A local energy with a node for a sextic-plus-octic potential on the line

(a) A particle on the line has H = −d²/dx² + V with V = 4x⁸ + 9x⁶ (ħ²/2m = 1). E₀ < E₁ < … are its levels among even states. Bound the excited level E₁.
(b) E₀ < E₁ < … are its levels among odd states. The rest is as in (a).

Bounds are rounded outwards (lower ones down, upper ones up). Gaps and percentages come from the rounded numbers as printed.

(a) By symmetry all formulas are written for x > 0.

Let ξ = P exp(−∫W dx) have one node in x > 0. States that vanish at ξ's node form a subspace of codimension one, on which Barta's argument works on each side, so E₁ ≥ inf U with U = Hξ/ξ = V + W′ − W² + (2WP′ − P″)/P. W is chosen to cancel the pole, and primes mean d/dx.

Take P = x² − 1/6 and W = 3x. Then
  2WP′ − P″ = 12x² − 2 = 12(x² − 1/6)
  V + W′ − W² = 4x⁸ + 9x⁶ − 9x² + 3
  U = 4x⁸ + 9x⁶ − 9x² + 15
  U − 71/6 = 4x⁸ + 9x⁶ − 9x² + 19/6 = (x² − 1/2)²(4x⁴ + 13x² + 93/8) + (3/8)(x² − 5/6)² ≥ 0
so E₁ ≥ 71/6 > 11.8.

Upper bound. The eigenvalues of H on any two-dimensional subspace, its Ritz values, lie above E₀ and E₁ in turn. Take φ = e^(−5x²/2) and the orthogonal χ = (x² − 1/10)φ. Matrix elements are taken as (g, Hh) = ∫(g′h′ + Vgh). Averaging over the normalized φ², ⟨xⁿ⁺²⟩/⟨xⁿ⟩ = (n + 1)/10, so ⟨x²⟩ = 1/10, ⟨x⁴⟩ = 3/100, ⟨x⁶⟩ = 3/200, ⟨x⁸⟩ = 21/2000, ⟨x¹⁰⟩ = 189/20000 and ⟨x¹²⟩ = 2079/200000. Then
  (φ, Hφ) = ⟨4x⁸ + 9x⁶ + 25x²⟩ = 21/500 + 27/200 + 5/2 = 2677/1000
  (φ, Hχ) = ⟨4x¹⁰ + 43x⁸/5 − 9x⁶/10 + 25x⁴ − 25x²/2⟩ = 189/5000 + 903/10000 − 27/2000 + 3/4 − 5/4 = −1927/5000
  (χ, Hχ) = ⟨4x¹² + 41x¹⁰/5 − 44x⁸/25 + 2509x⁶/100 − 25x⁴ + 25x²/4⟩ = 2079/50000 + 7749/100000 − 231/12500 + 7527/20000 − 3/4 + 5/8 = 17597/50000
  ‖χ‖² = ⟨x⁴ − x²/5 + 1/100⟩ = 3/100 − 1/50 + 1/100 = 1/50
The Ritz values solve (E − 2677/1000)(E − 17597/1000) = 3713329/500000, so E₀ ≤ 10137/1000 − √((373/50)² + 3713329/500000) < 2.2 and E₁ ≤ 10137/1000 + √((373/50)² + 3713329/500000) < 18.1.

So 11.8 ≤ E₁ ≤ 18.1, a gap of 42% of the spacing E₁ − E₀ (15.1). Numerically (uncertified) E₁ ≈ 17.22. On the same scale the lower bound misses it by 36%, and the upper by 5.8%.

(b) Writing ψ = xf(|x|) makes f a radial function in 3 dimensions, with ∇²f = f″ + 2f′/x and weight x². Below, x stands for |x|.

States that vanish at ξ's node form a subspace of codimension one, on which Barta's argument works on each side, so E₁ ≥ inf U with U = Hξ/ξ = V + div W − W² + (2WP′ − ∇²P)/P and div W = W′ + 2W/x.

Take P = x² − 1/3 and W = 9x/2. Then
  2WP′ − ∇²P = 18x² − 6 = 18(x² − 1/3)
  V + div W − W² = 4x⁸ + 9x⁶ − 81x²/4 + 27/2
  U = 4x⁸ + 9x⁶ − 81x²/4 + 63/2
  U − 1341/64 = 4x⁸ + 9x⁶ − 81x²/4 + 675/64 = (x² − 3/4)²(4x⁴ + 14x² + 75/4) + x⁶ ≥ 0
so E₁ ≥ 1341/64 > 20.95.

Take P = x² − 7/20 and W = 12x³/5 + 603x/175. Then
  2WP′ − ∇²P = 48x⁴/5 + 2412x²/175 − 6 = (48x²/5 + 120/7)(x² − 7/20)
  V + div W − W² = 4x⁸ + 81x⁶/25 − 14472x⁴/875 + 3891x²/30625 + 1809/175
  U = 4x⁸ + 81x⁶/25 − 14472x⁴/875 + 297891x²/30625 + 687/25
  U − 687/25 = 4x⁴(x² − 1)² + (281/25)x²(x² − 8986/9835)² + 118367x²/344225 ≥ 0
so E₁ ≥ 687/25 = 27.48.

Upper bound. Take φ = e^(−3x²) and the orthogonal χ = (x² − 1/4)φ. Averaging over the normalized φ², ⟨xⁿ⁺²⟩/⟨xⁿ⟩ = (n + 3)/12, so ⟨x²⟩ = 1/4, ⟨x⁴⟩ = 5/48, ⟨x⁶⟩ = 35/576, ⟨x⁸⟩ = 35/768, ⟨x¹⁰⟩ = 385/9216 and ⟨x¹²⟩ = 5005/110592. Then
  (φ, Hφ) = ⟨4x⁸ + 9x⁶ + 36x²⟩ = 35/192 + 35/64 + 9 = 467/48
  (φ, Hχ) = ⟨4x¹⁰ + 8x⁸ − 9x⁶/4 + 36x⁴ − 21x²⟩ = 385/2304 + 35/96 − 35/256 + 15/4 − 21/4 = −1273/1152
  (χ, Hχ) = ⟨4x¹² + 7x¹⁰ − 17x⁸/4 + 585x⁶/16 − 42x⁴ + 49x²/4⟩ = 5005/27648 + 2695/9216 − 595/3072 + 2275/1024 − 35/8 + 49/16 = 4109/3456
  ‖χ‖² = ⟨x⁴ − x²/2 + 1/16⟩ = 5/48 − 1/8 + 1/16 = 1/24
The Ritz values solve (E − 467/48)(E − 4109/144) = 1620529/55296, so E₀ ≤ 2755/144 − √((677/72)² + 1620529/55296) < 8.29 and E₁ ≤ 2755/144 + √((677/72)² + 1620529/55296) < 29.99.

So 27.48 ≤ E₁ ≤ 29.99, a gap of 12% of the spacing E₁ − E₀ (20.5). Numerically (uncertified) E₁ ≈ 28.633. On the same scale the lower bounds 20.95 and 27.48 miss it by 37% and 5.6%, and the upper by 6.6%.